Building Bazley's bound for ¹Σg⁺, ³Σu⁺ and ¹Σu⁺ in two electrons on two charges 5/4 at R = 1.5 bohr

Two electrons move in the continuum around fixed point charges: X(1) and X(2) are a distance R apart, where R = 1.5. In atomic units Ĥ = h₁ + h₂ + 1/r₁₂, with h = −∇²/2 − (5/4)/r_X(1) − (5/4)/r_X(2). Energies omit the Coulomb energy among the centres, (25/16)/1.5 ≈ 1.042. The point group is D∞h, of whose rotations about the z axis only multiples of 45° are used to sort the states. In each of the sectors ¹Σg⁺ (totally symmetric), ³Σu⁺ (transforming like z) and ¹Σu⁺, the levels are E₀ ≤ E₁ ≤ …, with each multiplet counted once. Which configurations carry the lower bound on E₀?

Bounds are rounded outwards (lower ones down, upper ones up). Gaps and percentages come from the printed numbers.

The states of h below −0.155 are counted by the eigenvalues above 1 of its Birman–Schwinger kernel. Expanding that in 1300 Sturmians, with a bound on the rest, shows that eigenvalue number 31 is at most 0.935, so there are only 30: 6×σg + 4×σu + 4×πu + 2×πg + 2×δg + δu + φu. Gaussian orbitals |i⟩ approximate those, and σu + πg + πu + 2×σg more, marked °, allow for correlation. Bounds on their residuals prove h ≥ Σ eᵢ|i⟩⟨i| − 0.155(1 − P), where P projects on all 37. These are the main ones used below, with their radius about the centre of charge and their e:

orbital | √⟨r²⟩ | e
1σg | 1.20 | −1.7737
1σu | 1.75 | −1.0288
1πu | 2.55 | −0.6789
2σg | 3.51 | −0.5739
2σu | 4.7 | −0.3980
3σg | 4.2 | −0.3655
4σg | 7.1 | −0.2812
3σu | 9.0 | −0.2144
6σg | 12 | −0.1664
5σu° | 3.8 | −0.0190
3πg° | 3.8 | −0.0071
7σg° | 3.5 | 0.0071
8σg° | 4.3 | 0.0654

Without repulsion a configuration has its bare energy, the sum of its e. A state with an electron outside P is only known to lie above −1.7737 − 0.155 = −1.9287, a ceiling on every bound from these orbitals. Bazley's projection restores part of the repulsion: by Cauchy–Schwarz, 1/r₁₂ is at least the operator that is (Q r₁₂ Q)⁻¹ on a set Q of configurations and 0 elsewhere, so that replacement lowers every level. A bound is set either by an eigenvalue of the matrix inside Q or by something left outside. Q starts from the lowest configuration. Each later step adds the lowest one outside if that holds the bound down, and otherwise the one that gains most at that step. The first few give a certificate: with their bare energies D on a diagonal and a rounded matrix M ≥ Q r₁₂ Q, completing squares in D + M⁻¹ − x leaves as many negative ones as there are eigenvalues below x. That is done with the exact M⁻¹ and shown rounded, without terms under 0.0005, and rounding M and x can leave it a little below the table's row for the same configurations. The conclusions use each table's last row, and not these short certificates.

¹Σg⁺ has 8·9/2 (σg⊗σg) + 5·6/2 (σu⊗σu) + 5·6/2 (πu⊗πu) + 3·4/2 (πg⊗πg) + 2·3/2 (δg⊗δg) + 1·2/2 (δu⊗δu) + 1·2/2 (φu⊗φu) = 77 configurations. From above, 128 correlated Gaussians give −2.7911, which leaves 0.7563 to recover from bare (1σg)².

added to Q | its bare energy | bound set by | E₀ ≥ | recovered
(1σg)² | −1.7737 − 1.7737 = −3.5474 | Q's matrix | −2.8987 | 85.8%
(1σu)² | −1.0288 − 1.0288 = −2.0576 | Q's matrix | −2.8847 | 87.6%
1σg 2σg | −1.7737 − 0.5739 = −2.3476 | Q's matrix | −2.8727 | 89.2%
1σg 8σg° | −1.7737 + 0.0654 = −1.7083 | Q's matrix | −2.8640 | 90.4%
1σg 4σg | −1.7737 − 0.2812 = −2.0549 | Q's matrix | −2.8588 | 91.0%
1σg 6σg | −1.7737 − 0.1664 = −1.9401 | Q's matrix | −2.8538 | 91.7%
1σu 5σu° | −1.0288 − 0.0190 = −1.0478 | Q's matrix | −2.8512 | 92.1%
all 77 |  | Q's matrix | −2.8217 | 96.0%

For the first three, with x = −2.874:

rows of M | rows of M⁻¹, to four decimals | diagonal of D + M⁻¹ − x
1.542  −0.334  −0.400 | 0.6885  0.0959  0.0741 | 0.0151
−0.334  2.223  0.227 | 0.0959  0.4663  −0.0197 | 1.2827
−0.400  0.227  3.425 | 0.0741  −0.0197  0.3019 | 0.8283

The quadratic form is about 1.283(v₂ + 0.075v₁ − 0.015v₃)² + 0.828(v₃ + 0.091v₁)² + 0.0010v₁². Outside Q nothing is below 1σg 3σg at −2.1392, so E₀ ≥ −2.874, against the table's −2.8727.

³Σu⁺ has 8·5 (σg⊗σu) + 5·3 (πu⊗πg) + 2·1 (δg⊗δu) = 57 configurations. From above, 128 correlated Gaussians give −2.3193, which leaves 0.4832 to recover from bare 1σg 1σu.

added to Q | its bare energy | bound set by | E₀ ≥ | recovered
1σg 1σu | −1.7737 − 1.0288 = −2.8025 | Q's matrix | −2.3607 | 91.4%
1σu 2σg | −1.0288 − 0.5739 = −1.6027 | Q's matrix | −2.3546 | 92.7%
1σu 7σg° | −1.0288 + 0.0071 = −1.0217 | Q's matrix | −2.3508 | 93.5%
1σg 2σu | −1.7737 − 0.3980 = −2.1717 | Q's matrix | −2.3477 | 94.1%
1σg 5σu° | −1.7737 − 0.0190 = −1.7927 | Q's matrix | −2.3444 | 94.8%
1σg 3σu | −1.7737 − 0.2144 = −1.9881 | Q's matrix | −2.3425 | 95.2%
1σu 3σg | −1.0288 − 0.3655 = −1.3943 | Q's matrix | −2.3408 | 95.6%
all 57 |  | Q's matrix | −2.3264 | 98.5%

For the first three, with x = −2.353:

rows of M | rows of M⁻¹, to four decimals | diagonal of D + M⁻¹ − x
2.27  −0.40  −0.27 | 0.4537  0.0483  0.0391 | 0.0042
−0.40  3.77  −0.02 | 0.0483  0.2704  0.0058 | 1.0207
−0.27  −0.02  3.16 | 0.0391  0.0058  0.3198 | 1.6511

The quadratic form is about 1.651(v₃ + 0.024v₁ + 0.004v₂)² + 1.021(v₂ + 0.047v₁)² + 0.0010v₁². Outside Q nothing is below 1σg 2σu at −2.1717, so E₀ ≥ −2.353, against the table's −2.3508.

¹Σu⁺ has 8·5 (σg⊗σu) + 5·3 (πu⊗πg) + 2·1 (δg⊗δu) = 57 configurations. From above, 256 correlated Gaussians give −2.1136, which leaves 0.6889 to recover from bare 1σg 1σu.

added to Q | its bare energy | bound set by | E₀ ≥ | recovered
1σg 1σu | −1.7737 − 1.0288 = −2.8025 | Q's matrix | −2.1757 | 91.0%
1σg 5σu° | −1.7737 − 0.0190 = −1.7927 | 1σg 2σu | −2.1717 | 91.6%
1σg 2σu | −1.7737 − 0.3980 = −2.1717 | Q's matrix | −2.1673 | 92.2%
1σu 7σg° | −1.0288 + 0.0071 = −1.0217 | Q's matrix | −2.1638 | 92.7%
1σu 3σg | −1.0288 − 0.3655 = −1.3943 | Q's matrix | −2.1604 | 93.2%
1πu 3πg° | −0.6789 − 0.0071 = −0.6860 | Q's matrix | −2.1577 | 93.6%
1σg 3σu | −1.7737 − 0.2144 = −1.9881 | Q's matrix | −2.1552 | 94.0%
all 57 |  | Q's matrix | −2.1382 | 96.4%

For the first three, with x = −2.168:

rows of M | rows of M⁻¹, to four decimals | diagonal of D + M⁻¹ − x
1.596  −0.356  −0.516 | 0.6805  0.1057  0.0940 | 0.0460
−0.356  2.927  −0.713 | 0.1057  0.3716  0.0704 | 0.7469
−0.516  −0.713  4.539 | 0.0940  0.0704  0.2421 | 0.2384

The quadratic form is about 0.747(v₂ + 0.141v₁ + 0.094v₃)² + 0.232(v₃ + 0.363v₁)² + 0.0006v₁². Outside Q nothing is below 1σg 3σu at −1.9881, so E₀ ≥ −2.168, against the table's −2.1673.

Taking out of the full Q every configuration with an orbital of one symmetry lowers the bounds by:

orbitals | ¹Σg⁺ | ³Σu⁺ | ¹Σu⁺
σg | 0.7257 (to bare (1σg)²) | 0.4761 (to bare 1σg 1σu) | 0.6643 (to bare 1σg 1σu)
σu | 0.0228 | 0.4761 (to bare 1σg 1σu) | 0.6643 (to bare 1σg 1σu)
πu | 0.0161 | 0.0040 | 0.0116
πg | 0.0012 | 0.0040 | 0.0116
δg | under 0.0001 | under 0.0001 | under 0.0001
δu | under 0.0001 | under 0.0001 | under 0.0001
φu | under 0.0001 | unused | unused

The full bounds took 23 s. In the vector that attains each (uncertified), the slack comes from the projected repulsion and from replacing h by e. Those two parts reach from the unrounded bound up to that vector's own true energy, and so need not add up to the gap to the Gaussians' upper bound. That gap is also given relative to the ionization energy (the ion's ground energy, from a separate trial function, less this level's upper bound: −1.774 + 2.791 = 1.017 for ¹Σg⁺, −1.774 + 2.319 = 0.545 for ³Σu⁺, −1.774 + 2.113 = 0.339 for ¹Σu⁺).

sector | leading weights | true − projected repulsion | ⟨h₁ + h₂⟩ − bare | gap
¹Σg⁺ | (1σg)² 0.959, 1σg 2σg 0.019, (1σu)² 0.0097 | 0.6996 − 0.6659 = 0.0337 | 0.0038 | 0.0306 (3.0%)
³Σu⁺ | 1σg 1σu 0.970, 1σg 2σu 0.017, 1σu 2σg 0.0038 | 0.4555 − 0.4497 = 0.0058 | 0.0039 | 0.0071 (1.3%)
¹Σu⁺ | 1σg 1σu 0.802, 1σg 2σu 0.172, 1σg 5σu° 0.012 | 0.5508 − 0.5260 = 0.0248 | 0.0133 | 0.0246 (7.3%)